Counting the vibrational levels of ¹³⁸Ba–²⁰Ne

Let ρ = r/(6.2 Å) > 0 be the scaled separation in ¹³⁸Ba–²⁰Ne, and u = 1/ρ. Without rotation, in cm⁻¹,

H = −B d²/dρ² + V, B = 0.02512, V = −6.08u⁶ − 25.54u⁸ + 22.73u¹⁰.

B belongs to the reduced mass 17.46 daltons. V was fitted to counterpoise-corrected CCSD(T) energies in a diffuse triple-zeta basis from 5.3 to 11.7 Å (rms error 2% of the depth), so its coefficients are not the true long-range constants. The rounded numbers define H, whose continuum starts at 0.

Bound the number N of negative eigenvalues, and the scattering length of this model. All claims are about this model, not about experiment.

Bounds on the scattering length, and figures marked "at least" or "at most", are rounded outwards (lower ones down, upper ones up).

The substitution ψ(ρ) = ρφ(u) turns ⟨H⟩/B into ∫(φ′² + qφ²)du, where bound states have φ(0) = 0, and

q = V/(Bu⁴) ≈ −242u² − 1017u⁴ + 904.9u⁶.

The long tail is now a finite well, since q ≥ 0 beyond u ≈ 1.15128. Bargmann's bound is the integral of u|q| over that well, about 106.3 + 394.57 − 349.08 = 151.79, so N ≤ 151.

The curve Au¹⁰ − Cu⁶ is solvable at zero energy, by u·exp(−√(A/B)u⁴/4) times Laguerre polynomials, and gains a level each time C/√(AB) passes 5, 13, 21, …. It lies under V for A = 9.7 and C = 18.6, as 12.52 − 25.54u² + 13.03u⁴ ≥ 0. Then C/√(AB) = 37.68, so N ≤ 5.

By Sturm's oscillation theorem, N is the number of nodes of the solution of φ″ = qφ that decays into the repulsive wall; it need not vanish at u = 0. Enclose q between staircases and integrate from a point beyond which q ≥ 0. The higher staircase, started with φ = 0, raises H and can only lose nodes. The lower one, started with φ′ = 0, can only gain them. On 6 steps of 0.2, with the phase 0.2√(−q) of each step in units of π:

u | q at most | phase | nodes so far | q at least | phase | nodes so far
1.2 to 1 | 246 | – | 0 | −354 | 1.20 | 1
1 to 0.8 | −334 | 1.16 | 1 | −385 | 1.25 | 2
0.8 to 0.6 | −176 | 0.84 | 2 | −335 | 1.17 | 4
0.6 to 0.4 | −61 | 0.50 | 2 | −177 | 0.85 | 4
0.4 to 0.2 | −11 | 0.21 | 3 | −62 | 0.50 | 5
0.2 to 0 | 0 | – | 3 | −12 | 0.22 | 5

These staircases give 3 ≤ N ≤ 5. Once the two counts agree, no level crosses zero between the staircases, and the scattering length −6.2φ′(0)/φ(0) Å lies between theirs. Starting from u = 1.4:

steps | N | scattering length (Å) | time
16 | 3 to 4 | no bound | 20 ms
64 | 4 | [11, 22] | 70 ms
256 | 4 | [14.4, 16.9] | 10 ms
1024 | 4 | [15.36, 15.96] | 50 ms
4096 | 4 | [15.58, 15.73] | 200 ms

So ¹³⁸Ba–²⁰Ne has exactly 4 vibrational levels in this model. Bargmann's integral is 37.9 times that, and the solvable curve has 1 too many. The semiclassical count, the integer part of ∫√(−q)du/π + 3/8 = 4.417, is right. Gribakin and Flambaum's estimate of the length is 11.6891(1 − tan 3.9171277π) = 14.803 Å, which is too low by at least 0.77 Å. Some other isotopes, with 4096 steps:

pair | B | semiclassical | N | scattering length (Å)
¹³⁶Ba–²¹Ne | 0.02412 | 4.50 | 4 | [12.70, 12.85]
¹³⁸Ba–²¹Ne | 0.02407 | 4.50 | 4 | [12.55, 12.70]
¹³⁷Ba–²²Ne | 0.02314 | 4.59 | 4 | [9.60, 9.78]
¹³⁸Ba–²²Ne | 0.02312 | 4.59 | 4 | [9.53, 9.71]

Gaps and ratios use the printed bounds unless stated. Intermediate decimals and uncertified values are each rounded from full precision.